Uncertainty principles compared for a quadratic-plus-cubic potential in two dimensions

(a) A particle in two dimensions has H = −∇² + V with V = r³/4 + r² (ħ²/2m = 1). E₀ is its lowest energy with angular momentum ℓ = 3. Find which inequalities for the kinetic energy T bound E₀, and how well.
(b) As in (a), with V = r³ + r².
(c) As in (a), with V = 4r³ + r².

Bounds are rounded outwards (lower ones down, upper ones up). Gaps and percentages come from the rounded numbers as printed.

(a) Writing ψ = r³e^(3iθ)f(r) makes f a radial function in 8 dimensions, with ∇²f = f″ + 7f′/r and weight r⁷.

The radial field r^q has divergence (q + 7)r^(q − 1), so Cauchy–Schwarz gives 4T⟨r^(2q)⟩ ≥ (q + 7)²⟨r^(q − 1)⟩². The power means ⟨r^k⟩^(1/k) grow with k.

Hardy, q = −1. T ≥ 9⟨1/r²⟩, so H ≥ U = r³/4 + r² + 9/r², and
  r²(U − 7) = r⁵/4 + r⁴ − 7r² + 9 = r(r − 3/2)²(r²/4 + 7r/4 + 75/16) + (25/8)(r − 27/16)² + 207/2048 ≥ 0
gives E₀ ≥ 7.

Coulomb, q = 0. With s = 1/⟨1/r⟩, T ≥ 49/(4s²), while ⟨r³⟩ ≥ s³ and ⟨r²⟩ ≥ s². So ⟨H⟩ ≥ F = s³/4 + s² + 49/(4s²), and
  s²(F − 25/3) = s⁵/4 + s⁴ − 25s²/3 + 49/4 = s(s − 5/3)²(s²/4 + 11s/6 + 65/12) + (125/27)(s − 13/8)² + 43/1728 ≥ 0
gives E₀ ≥ 25/3 > 8.3333.

Heisenberg, q = 1. With s = √⟨r²⟩, T ≥ 16/s², while ⟨r³⟩ ≥ s³ and ⟨r²⟩ = s². So ⟨H⟩ ≥ F = s³/4 + s² + 16/s², and
  s²(F − 19/2) = s⁵/4 + s⁴ − 19s²/2 + 16 = (s − 7/4)²(s³/4 + 15s²/8 + 371s/64 + 645/128) + (1/128)(s − 119/16)² + 4447/32768 ≥ 0
gives E₀ ≥ 19/2 = 9.5.

Upper bound. The mean energy of any trial state is at least E₀. The state f = e^(−a²r²/2) has ⟨rⁿ⁺²⟩/⟨rⁿ⟩ = (n + 8)/(2a²) and ⟨r⟩ = 35√π/(32a), and kinetic energy 4a². So ⟨H⟩ = 4a² + 315√π/(256a³) + 4/a², which has a minimum near a = 1.14, and a = 23/20 gives E₀ ≤ 529/100 + 39375√π/48668 + 1600/529 < 9.7486.

So 9.5000 ≤ E₀ ≤ 9.7486, a gap of 2.6% of the height above the bottom of the well. Numerically (uncertified) E₀ ≈ 9.74531. On the same scale the lower bounds 7.0000, 8.3333 and 9.5000 miss it by 28%, 14% and 2.5%, and the upper by 0.034%.

(b) Hardy, q = −1. T ≥ 9⟨1/r²⟩, so H ≥ U = r³ + r² + 9/r², and
  r²(U − 55/6) = r⁵ + r⁴ − 55r²/6 + 9 = r(r − 4/3)²(r² + 11r/3 + 8) + (305/54)(r − 384/305)² + 43/915 ≥ 0
gives E₀ ≥ 55/6 > 9.166.

Coulomb, q = 0. With s = 1/⟨1/r⟩, T ≥ 49/(4s²), while ⟨r³⟩ ≥ s³ and ⟨r²⟩ ≥ s². So ⟨H⟩ ≥ F = s³ + s² + 49/(4s²), and
  s²(F − 547/50) = s⁵ + s⁴ − 547s²/50 + 49/4 = (s − 7/5)²(s³ + 19s²/5 + 217s/25 + 7153/1750) + (64/35)(s − 609/400)² ≥ 0
gives E₀ ≥ 547/50 = 10.94.

Heisenberg, q = 1. With s = √⟨r²⟩, T ≥ 16/s², while ⟨r³⟩ ≥ s³ and ⟨r²⟩ = s². So ⟨H⟩ ≥ F = s³ + s² + 16/s², and
  s²(F − 38/3) = s⁵ + s⁴ − 38s²/3 + 16 = s(s − 3/2)²(s² + 4s + 39/4) + (91/12)(s − 81/56)² + 241/1792 ≥ 0
gives E₀ ≥ 38/3 > 12.666.

Upper bound. The state f = e^(−a²r²/2) has ⟨rⁿ⁺²⟩/⟨rⁿ⟩ = (n + 8)/(2a²) and ⟨r⟩ = 35√π/(32a), and kinetic energy 4a². So ⟨H⟩ = 4a² + 315√π/(64a³) + 4/a², which has a minimum near a = 1.36, and a = 11/8 gives E₀ ≤ 121/16 + 2520√π/1331 + 256/121 < 13.035.

So 12.666 ≤ E₀ ≤ 13.035, a gap of 2.8% of the height above the bottom of the well. Numerically (uncertified) E₀ ≈ 13.0185. On the same scale the lower bounds 9.166, 10.940 and 12.666 miss it by 30%, 16% and 2.7%, and the upper by 0.13%.

(c) Hardy, q = −1. T ≥ 9⟨1/r²⟩, so H ≥ U = 4r³ + r² + 9/r², and
  r²(U − 441/32) = 4r⁵ + r⁴ − 441r²/32 + 9 = (r − 21/20)²(4r³ + 47r²/5 + 1533r/100 + 32193/4000) + 202887/1600000 ≥ 0
gives E₀ ≥ 441/32 > 13.781.

Coulomb, q = 0. With s = 1/⟨1/r⟩, T ≥ 49/(4s²), while ⟨r³⟩ ≥ s³ and ⟨r²⟩ ≥ s². So ⟨H⟩ ≥ F = 4s³ + s² + 49/(4s²), and
  s²(F − 33/2) = 4s⁵ + s⁴ − 33s²/2 + 49/4 = s(s − 9/8)²(4s² + 10s + 279/16) + (645/64)(s − 11/10)² + 105s/1024 + 71/1280 ≥ 0
gives E₀ ≥ 33/2 = 16.5.

Heisenberg, q = 1. With s = √⟨r²⟩, T ≥ 16/s², while ⟨r³⟩ ≥ s³ and ⟨r²⟩ = s². So ⟨H⟩ ≥ F = 4s³ + s² + 16/s², and
  s²(F − 77/4) = 4s⁵ + s⁴ − 77s²/4 + 16 = s(s − 7/6)²(4s² + 31s/3 + 56/3) + (553/54)(s − 98/79)² + 514/2133 ≥ 0
gives E₀ ≥ 77/4 = 19.25.

Upper bound. The state f = e^(−a²r²/2) has ⟨rⁿ⁺²⟩/⟨rⁿ⟩ = (n + 8)/(2a²) and ⟨r⟩ = 35√π/(32a), and kinetic energy 4a². So ⟨H⟩ = 4a² + 315√π/(16a³) + 4/a², which has a minimum near a = 1.71, and a = 17/10 gives E₀ ≤ 289/25 + 39375√π/9826 + 400/289 < 20.047.

So 19.250 ≤ E₀ ≤ 20.047, a gap of 4.0% of the height above the bottom of the well. Numerically (uncertified) E₀ ≈ 20.0169. On the same scale the lower bounds 13.781, 16.500 and 19.250 miss it by 31%, 18% and 3.8%, and the upper by 0.15%.